Thermal correlation of the spin-½ anisotropic XY antiferromagnet in a field on the NbO net at T = 16

The infinite NbO net has sites A, B and C in each cell (x,y,z). The bonds are A–B, A–B(−1,−1,0), A–C, A–C(−1,0,−1), B–C(0,1,0), B–C(0,0,−1) and their translates, where a bare letter means cell 0. Each site has Pauli matrices X, Y, Z, and H is the sum of 2 XᵢXⱼ + YᵢYⱼ over bonds and −3 Zᵢ over sites. Bound ⟨X₁X₂⟩, where spin 1 is on A and spin 2 is on B, in any equilibrium state at temperature T = 16 that has all of H's symmetries.

Bounds are rounded outwards (lower ones down, upper ones up), unless marked "about". Gaps come from the printed numbers.

In equilibrium no local operator a can lower the free energy, which gives the energy–entropy balance ⟨a†[H,a]⟩/T ≥ ⟨a†a⟩ ln(⟨a†a⟩/⟨aa†⟩). The right side is convex, and so at least its tangent (1 + t)⟨a†a⟩ − c⟨aa†⟩ whenever c ≥ eᵗ.

Number the nearby sites 3 = B(−1,−1,0), 4 = C, 5 = C(−1,0,−1), 6 = A(1,1,0), 7 = C(0,1,0), 8 = C(0,0,−1). Then [H, X₁] = −2iZ₁Y₂ − 2iZ₁Y₃ − 2iZ₁Y₄ − 2iZ₁Y₅ − 6iY₁ and [H, Z₁] = −4iY₁X₂ + 2iX₁Y₂ − 4iY₁X₃ + 2iX₁Y₃ − 4iY₁X₄ + 2iX₁Y₄ − 4iY₁X₅ + 2iX₁Y₅, and so on. Symmetry, with complex conjugation, reduces the averages needed below to m₁ = ⟨X₁X₂⟩, m₂ = ⟨Z₁⟩, m₃ = ⟨Y₁Y₂⟩, m₄ = ⟨X₂X₃⟩, m₅ = ⟨X₂X₄⟩, m₆ = ⟨Z₁Z₂⟩, m₇ = ⟨Z₁Y₂Y₃⟩, m₈ = ⟨Z₁Y₂Y₄⟩, m₉ = ⟨Z₁X₂X₃⟩, m₁₀ = ⟨Z₁X₂X₄⟩, m₁₁ = ⟨Y₂Y₃⟩ and m₁₂ = ⟨Y₂Y₄⟩. Each inequality is scaled to whole numbers.

For a lower bound:
a = −Y₁Y₂ + Z₁Z₂ has ⟨a†a⟩ = 2 + 2m₁, ⟨aa†⟩ = 2 + 2m₁ and ⟨a†[H,a]⟩ = −48m₁ + 12m₂ − 12m₃ − 16m₄ − 32m₅, and with t = 0, c = 1 gives −12m₁ + 3m₂ − 3m₃ − 4m₄ − 8m₅ ≥ 0.
a = Z₂ − iX₁Y₂ has ⟨a†a⟩ = 2 − 2m₁, ⟨aa†⟩ = 2 + 2m₁ and ⟨a†[H,a]⟩ = 8 − 32m₁ + 12m₂ − 16m₃ + 8m₄ + 16m₅ − 4m₆, and with t = 1, c = 11/4 gives 8 + 30m₁ + 3m₂ − 4m₃ + 2m₄ + 4m₅ − m₆ ≥ 0.
a = X₂ − iY₂ + X₁Z₂ has ⟨a†a⟩ = 3 − 2m₁ + 2m₂, ⟨aa†⟩ = 3 + 2m₁ − 2m₂ and ⟨a†[H,a]⟩ = 20 − 38m₁ + 24m₂ − 26m₃ + 8m₄ + 16m₅ − 2m₇ − 4m₈ + 4m₉ + 8m₁₀, and with t = 1, c = 11/4 gives 28 + 57m₁ − 64m₂ − 13m₃ + 4m₄ + 8m₅ − m₇ − 2m₈ + 2m₉ + 4m₁₀ ≥ 0.
a = Z₂ − iX₁Y₂ + iY₁X₂ − Z₁ has ⟨a†a⟩ = 4 − 4m₁ − 4m₃ − 4m₆, ⟨aa†⟩ = 4 + 4m₁ + 4m₃ − 4m₆ and ⟨a†[H,a]⟩ = 24 − 72m₁ − 48m₃ + 16m₄ + 32m₅ − 24m₆ + 8m₁₁ + 16m₁₂, and with t = 1, c = 11/4 gives 9 + 29m₁ + 32m₃ + 2m₄ + 4m₅ − 9m₆ + m₁₁ + 2m₁₂ ≥ 0.
a = −iY₂ + X₁Z₂ + iY₁ − Z₁X₂ has ⟨a†a⟩ = 4 − 4m₁ − 4m₃ − 4m₆, ⟨aa†⟩ = 4 + 4m₁ − 4m₃ + 4m₆ and ⟨a†[H,a]⟩ = 16 − 64m₁ − 40m₃ + 16m₄ + 32m₅ − 16m₆ + 8m₁₁ + 16m₁₂, and with t = 1, c = 11/4 gives 8 + 30m₁ − 11m₃ + 2m₄ + 4m₅ + 36m₆ + m₁₁ + 2m₁₂ ≥ 0.
Added with weights 37, 49, 4, 13, 5, these make 661 + 1781m₁ + 2m₂ + 2m₃ + 2m₄ + 4m₅ + 14m₆ − 4m₇ − 8m₈ + 8m₉ + 16m₁₀ + 18m₁₁ + 36m₁₂ ≥ 0. As no m exceeds 1 in size, m₁ ≥ −775/1781, about −0.435.

For an upper bound:
a = −iY₂ has ⟨a†a⟩ = 1, ⟨aa†⟩ = 1 and ⟨a†[H,a]⟩ = −16m₁ + 6m₂, and with t = 0, c = 1 gives −8m₁ + 3m₂ ≥ 0.
a = X₂ − iY₂ has ⟨a†a⟩ = 2 + 2m₂, ⟨aa†⟩ = 2 − 2m₂ and ⟨a†[H,a]⟩ = 12 − 16m₁ + 12m₂ − 8m₃, and with t = 1/2, c = 5/3 gives 13 − 12m₁ − 67m₂ − 6m₃ ≥ 0.
Added with weights 22, 1, these make 13 − 188m₁ − m₂ − 6m₃ ≥ 0. As no m exceeds 1 in size, m₁ ≤ 5/47, about 0.106.

Imposing this for every a on k connected sites, at 12 equally spaced t up to ±0.6875, with stationarity and positive density matrices on k + 1 sites, is a semidefinite program. Gaps are relative to the size of the last interval's midpoint, −0.150.
k | shapes of k sites | unknown averages | m₁ ≥ | m₁ ≤ | gap | time
1 | 1 | 4 | −1.000 | 0.073 | 715% | 0.09 s
2 | 1 | 20 | −0.321 | −0.040 | 187% | 0.2 s
3 | 2 | 128 | −0.230 | −0.070 | 107% | 3 s

At k = 3, the range is [−0.912, 0.912] without the balance inequalities, [−0.806, −0.067] with only the negative t, [−0.233, −0.063] with only the positive t, and [−0.237, −0.070] with four t up to ±0.5625. Leaving out stationarity gives [−0.237, −0.067]. At other temperatures, with the t spaced to suit, it is [−0.036, −0.027] at T = 64, [−0.083, −0.048] at T = 32, [−0.624, −0.076] at T = 8 and [−0.881, −0.064] at T = 4.